Particular solutions in a notched pentagon

The vertices are A(4, 0), B(7, 4), C(2, 7), D(3, 2) and E(0, 1), anticlockwise. Enclose the lowest eigenvalues of the continuum −∇² with hard walls.

Bounds are rounded outwards (lower ones down, upper ones up), and the relative error ε is rounded up.

In polar coordinates about a corner, with θ = 0 on the next side and continuous across the polygon, write [ν] = J_ν(1.19r) sin νθ. If ν is a multiple of 180°/angle, this vanishes on both adjacent sides. The sum u of the terms below solves −∇²u = 1.19²u exactly, and is fitted to be small on the walls. Every fit starts from an accurate finite-element estimate of the level.

corner | angle | terms | r, θ at (4.5, 3.5) | value there
A | 112.83° | 0.06[1.595] + 0.07[3.191] + 0.04[4.786] | 3.536, 28.7° | 0.041
B | 84.09° | −0.27[2.140] + 0.07[4.281] | 2.550, 42.3° | −0.128
C | 47.73° | 0.31[3.772] | 4.301, 24.2° | 0.126
D | 262.87° | 0.73[0.685] − 0.85[1.369] + 0.61[2.054] − 0.53[2.739] − 0.09[3.424] + 0.7[4.108] + 0.08[4.793] − 1.33[5.478] | 2.121, 206.6° | 0.945
E | 32.47° | −0.05[5.543] | 5.148, 43.1° | 0.014

side | u at its midpoint, corner by corner | proved bound on its size along the side
AB | 0.0044 − 0.0056 − 0.0126 = −0.0138 | 0.015
BC | −0.0061 − 0.0062 + 0.0092 = −0.0031 | 0.014
CD | −0.0302 + 0.0314 − 0.0034 = −0.0022 | 0.0088
DE | −0.0051 + 0.0595 − 0.0552 = −0.0008 | 0.0032
EA | 0.0376 + 0.0230 − 0.0673 = −0.0067 | 0.012

On the disc of radius 1.7 about (4.5, 3.5), the angular mean of u is 0.998 J₀(1.19r), whose square integrates to 0.998²π×1.7²(J₀² + J₁²), with J₀ = 0.211 and J₁ = 0.575 at the rim. So ‖u‖ ≥ 1.84. Then ε = (wall maximum)√area/‖u‖ ≤ 0.015√19.5/1.84 ≤ 0.036, and Moler–Payne puts a level between 1.19²/(1 ± ε), in [1.36, 1.47]. It is λ₁, since finite elements prove λ₂ ≥ 2.68. Longer sums, with the wavenumber refitted, give:

terms | relative error ε | lower | upper | time
16 | 0.036 | 1.35 | 1.47 | 0.2 s
24 | 0.0048 | 1.401 | 1.416 | 0.3 s
32 | 0.00048 | 1.4078 | 1.4093 | 0.4 s
40 | 9.4×10⁻⁵ | 1.40843 | 1.40871 | 0.5 s
48 | 8.7×10⁻⁶ | 1.408559 | 1.408584 | 0.6 s

With one corner left out and all 32 terms placed at the others, ε is 0.51 without D (ν = 0.685), 0.0039 without A (ν = 1.595), 0.0029 without B (ν = 2.140), 0.00092 without C (ν = 3.772) and 0.00053 without E (ν = 5.543).

Higher levels are enclosed in the same way, and numbered by finite-element bounds on their neighbours.

level | the one before ≤ | the next ≥ | ε, 48 terms | enclosure
2 | 1.41 | 3.44 | 5.0×10⁻⁵ | 2.71949 to 2.71977
3 | 2.72 | 4.30 | 6.0×10⁻⁵ | 3.49025 to 3.49068
4 | 3.50 | 5.26 | 6.2×10⁻⁵ | 4.37003 to 4.37059